Onsager's bound for No

In atomic units and in the continuum, 102 electrons around a fixed charge 102 have H = Σ (pᵢ²/2 − 102/rᵢ) + Σ 1/rᵢⱼ, with 5151 pairs. Bound the lowest energy E.

Final and intermediate bounds are rounded outwards (lower ones down, upper ones up), with their coefficients rounded in the safe direction. Gaps and percentages come from the printed numbers.

1. Bare shells. The repulsion is positive and can be dropped. The levels −5202/n², with 2n² places each, fill as 2, 8, 18, 32, 42, so E ≥ −5202·(2 + 8/4 + 18/9 + 32/16 + 42/25) ≥ −50360.

2. Screened shells. Let v = δ/(e^(δr) − 1). Lowering the centrifugal 1/r² to v² + δv makes −102v solvable (Eckart), with levels −(102/n − nδ/2)²/2 for all ℓ < n. Once n²δ ≥ 204 a level counts as 0, which is higher. Their filled sum is at least
S = −(102 − δ/2)² − 4(51 − δ)² − 9(34 − 3δ/2)² − 16(51/2 − 2δ)² − 21(20.4 − 5δ/2)² = −50355.36 + 5202δ − 879δ²/4.
A cloud with potential Q(1/r − v) turns p²/2 − 102/r into Q/102 of the screened operator plus 1 − Q/102 of the bare one, and each is filled separately.

3. One kernel for everything. The kernel w = 1/r − v has a positive Fourier transform (Mathieu's inequality), and w(0) = δ/2. So the w-energy of 102 unit charges and a central −Q, self-energies included, isn't negative: Σ 1/rᵢⱼ ≥ QΣ w(rᵢ) − (102 + Q²)δ/4. Here and below, the rows show the best Q from a scan of integers, and a few others.
Q = 51: E ≥ (1/2)S − (1/2)·50360 − (102/4 + 2601/4)δ ≥ −50360 + 1925δ − 109.9δ², at least −41940 for δ = 8.8.
Q = 68: E ≥ (2/3)S − (1/3)·50360 − (102/4 + 4624/4)δ ≥ −50360 + 2286δ − 146.5δ², at least −41450 for δ = 7.8.
Q = 102: E ≥ S − (102/4 + 10404/4)δ ≥ −50360 + 2575δ − 219.8δ², at least −42820 for δ = 5.9.

4. Onsager's inequality. The kernel (1 − e^(−μr))/r < 1/r is positive definite, and completing its square about a potential u(r)/r with u(0) = 0 gives Σ 1/rᵢⱼ ≥ Σ u(rᵢ)/rᵢ − ½∫(u′² + u″²/μ²)dr − 51μ. For u = Q(1 − rv) the integral term is Q²(δ + δ³/(5μ²))(15 − π²)/36, and (15 − π²)/36 < 1/7. The best μ/δ is near (2Q²/1785)^(1/3).
Q = 51, μ = 1.4δ: E ≥ (1/2)S − (1/2)·50360 − (2601/7 + 2601/(35·1.4²) + 102·1.4/2)δ ≥ −50360 + 2120δ − 109.9δ², at least −40140 for δ = 9.6.
Q = 76, μ = 1.9δ: E ≥ (38/51)S − (13/51)·50360 − (5776/7 + 5776/(35·1.9²) + 102·1.9/2)δ ≥ −50360 + 2908δ − 163.8δ², at least −37460 for δ = 8.9.
Q = 102, μ = 2.3δ: E ≥ S − (10404/7 + 10404/(35·2.3²) + 102·2.3/2)δ ≥ −50360 + 3542δ − 219.8δ², at least −36100 for δ = 8.1.

5. A trial state. For this bound, take the filling 1s² 2p⁶ 2s² 3d¹⁰ 3s² 3p⁶ 4f¹⁴ 4s² 4p⁶ 4d¹⁰ 5g¹⁸ 5s² 5p⁶ 5d¹⁰ 5f⁶, which needn't be the atom's own. Average over determinants and drop exchange. By Newton's theorem each pair repels by at most ⟨1/r⟩ of its later member, so each subshell sees a point charge Z* and can be hydrogenic. Within a nodeless one there is a further factor 1 − C(4n, 2n)/16ⁿ, at most 5/8 for 1s, 0.73 for 2p, 0.78 for 3d, 0.81 for 4f and 0.83 for 5g. Some combination of hydrogenic 4f and 5f is orthogonal to the 4f already chosen, and serves as 5f with energy at most −Z*²/50; likewise for 2s, 3s, 3p, 4s, 4p, 4d, 5s, 5p and 5d.
1s²: Z* = 102 − 5/16 = 101.6875, energy −2·101.6875²/2 ≤ −10340
2p⁶: Z* = 102 − 2 − 2.5·0.73 = 98.175, energy −6·98.175²/8 ≤ −7228
2s²: Z* = 102 − 8 − 0.5 = 93.5, energy −2·93.5²/8 ≤ −2185
3d¹⁰: Z* = 102 − 10 − 4.5·0.78 = 88.49, energy −10·88.49²/18 ≤ −4350
3s²: Z* = 102 − 20 − 0.5 = 81.5, energy −2·81.5²/18 ≤ −738
3p⁶: Z* = 102 − 22 − 2.5 = 77.5, energy −6·77.5²/18 ≤ −2002
4f¹⁴: Z* = 102 − 28 − 6.5·0.81 = 68.735, energy −14·68.735²/32 ≤ −2066
4s²: Z* = 102 − 42 − 0.5 = 59.5, energy −2·59.5²/32 ≤ −221
4p⁶: Z* = 102 − 44 − 2.5 = 55.5, energy −6·55.5²/32 ≤ −577
4d¹⁰: Z* = 102 − 50 − 4.5 = 47.5, energy −10·47.5²/32 ≤ −705
5g¹⁸: Z* = 102 − 60 − 8.5·0.83 = 34.945, energy −18·34.945²/50 ≤ −439
5s²: Z* = 102 − 78 − 0.5 = 23.5, energy −2·23.5²/50 ≤ −22
5p⁶: Z* = 102 − 80 − 2.5 = 19.5, energy −6·19.5²/50 ≤ −45
5d¹⁰: Z* = 102 − 86 − 4.5 = 11.5, energy −10·11.5²/50 ≤ −26
5f⁶: Z* = 102 − 96 − 2.5 = 3.5, energy −6·3.5²/50 ≤ −1.4
The sum is −30945.4, and rounding up, E ≤ −30940.

Result: −36100 ≤ E ≤ −30940. Relative to the trial state's total binding, 30940, the gaps are 62.8% (no repulsion), 34.0% (Onsager, one kernel) and 16.7% (Onsager). Screening with Q = 102 closes 73.4% of the first gap.

Uncertified slack: at Q = 102 and δ = 8.1 the true one-particle levels are 1s² −4797, 2s² −920, 2p⁶ −915, 3s² −239, 3p⁶ −234, 3d¹⁰ −223, 4s² −43, 4p⁶ −39, 4d¹⁰ −30, 4f¹⁴ −15, 5s² −0.011, with 40 left near zero. They sum to about −21866, against S ≈ −22637, so step 2 loses 771. A numerical mean field with exchange gives −32790, which is 1850 below the trial bound. That leaves 2539 of the gap 5160 to Onsager's step and that estimate's own error.